Slicing a valley into transverse oscillators

(a) A particle in two dimensions has H = −∇² + V with V = 2x⁴ − x³ + (4x² + 1)²y² (ħ²/2m = 1). E₀ is its lowest energy. Bound E₀ from below by solving for y at fixed x, and from above by a trial state.
(b) As in (a), with V = 2x⁴ − 4x³ + (4x² + 1)²y².

Bounds are rounded outwards (lower ones down, upper ones up). Gaps and percentages come from the rounded numbers as printed.

(a) At fixed x the y oscillator has energy at least 4x² + 1. So E₀ is at least the lowest level of a particle on the line, for which now V = 2x⁴ − x³ + 4x² + 1. For real W(x), integrating ‖ψ′ + Wψ‖² by parts gives H = A†A + U, with A = d/dx + W and U = V + W′ − W². As A†A ≥ 0, E₀ ≥ inf U, and a number lies under U if the difference can be written with no negative term.

With W = ax, U = 2x⁴ − x³ + (4 − a²)x² + a + 1, and inf U is largest near a = 2.06. For W = 2x,
  W′ = 2 and W² = 4x²
  U = 2x⁴ − x³ + 3
  U − 1863/625 = 2x⁴ − x³ + 12/625 = (x − 2/5)²[2(x + 3/20)² + 3/40] + x²/25 ≥ 0
so E₀ ≥ 1863/625 > 2.98.

With W = kx² + bx + a, U = (2 − k²)x⁴ − (2bk + 1)x³ + (−2ak − b² + 4)x² + (2k − 2ab)x − a² + b + 1, and inf U is largest near a = −0.0820, b = 2.20 and k = −0.135. For W = −x²/5 + 11x/5 − 1/10,
  W′ = 11/5 − 2x/5 and W² = x⁴/25 − 22x³/25 + 122x²/25 − 11x/25 + 1/100
  U = 49x⁴/25 − 3x³/25 − 22x²/25 + x/25 + 319/100
  U − 77/25 = (x − 1/2)²[(49/25)(x + 23/49)² + 3/1225] + (1/28)(x + 1/5)² ≥ 0
so E₀ ≥ 77/25 = 3.08.

Upper bound, in the plane. Under ψ², let x and y be independent Gaussians with variances α and β, and means x₀ and 0. The Gaussian has ⟨H⟩ = 1/(4α) + 1/(4β) + 2x₀⁴ − x₀³ + 12x₀²α − 3x₀α + 6α² + β(16x₀⁴ + 96x₀²α + 8x₀² + 48α² + 8α + 1), and α = 1/6, β = 1/4 and x₀ = 1/30 give E₀ ≤ 3/2 + 1 + 15409/101250 + 46744/50625 = 60337/16875 < 3.58.

So 3.08 ≤ E₀ ≤ 3.58, a gap of 15% of the zero-point energy (3.41). Numerically (uncertified) E₀ ≈ 3.399. On the same scale the lower bounds 2.98 and 3.08 miss it by 12% and 9.4%, and the upper by 5.3%. The problem on the line has its level near 3.269, so slicing causes 41% of the best lower bound's miss.

(b) At fixed x the y oscillator has energy at least 4x² + 1. So E₀ is at least the lowest level of a particle on the line, for which now V = 2x⁴ − 4x³ + 4x² + 1.

With W = ax, U = 2x⁴ − 4x³ + (4 − a²)x² + a + 1, and inf U is largest near a = 1.41. For W = 4x/3,
  W′ = 4/3 and W² = 16x²/9
  U = 2x⁴ − 4x³ + 20x²/9 + 7/3
  U − 7/3 = 2x⁴ − 4x³ + 20x²/9 = 2x²(x − 1)² + 2x²/9 ≥ 0
so E₀ ≥ 7/3 > 2.33.

With W = kx² + bx + a, U = (2 − k²)x⁴ − (2bk + 4)x³ + (−2ak − b² + 4)x² + (2k − 2ab)x − a² + b + 1, and inf U is largest near a = −0.373, b = 1.95 and k = −0.504. For W = −3x²/5 + 2x − 2/5,
  W′ = 2 − 6x/5 and W² = 9x⁴/25 − 12x³/5 + 112x²/25 − 8x/5 + 4/25
  U = 41x⁴/25 − 8x³/5 − 12x²/25 + 2x/5 + 71/25
  U − 27/10 = 41x⁴/25 − 8x³/5 − 12x²/25 + 2x/5 + 7/50 = (x + 1/3)²[(41/25)(x − 101/123)² + 44/12915] + (38/1575)(x − 5/6)² ≥ 0
so E₀ ≥ 27/10 = 2.7.

Upper bound, in the plane. The Gaussian has ⟨H⟩ = 1/(4α) + 1/(4β) + 2x₀⁴ − 4x₀³ + 12x₀²α − 12x₀α + 6α² + β(16x₀⁴ + 96x₀²α + 8x₀² + 48α² + 8α + 1), and α = 1/5, β = 1/5 and x₀ = 1/5 give E₀ ≤ 5/4 + 5/4 − 108/625 + 3521/3125 = 21587/6250 < 3.46.

So 2.70 ≤ E₀ ≤ 3.46, a gap of 12% of the zero-point energy (6.50). Numerically (uncertified) E₀ ≈ 3.126. On the same scale the lower bounds 2.33 and 2.70 miss it by 12% and 6.6%, and the upper by 5.1%. The problem on the line has its level near 2.972, so slicing causes 36% of the best lower bound's miss.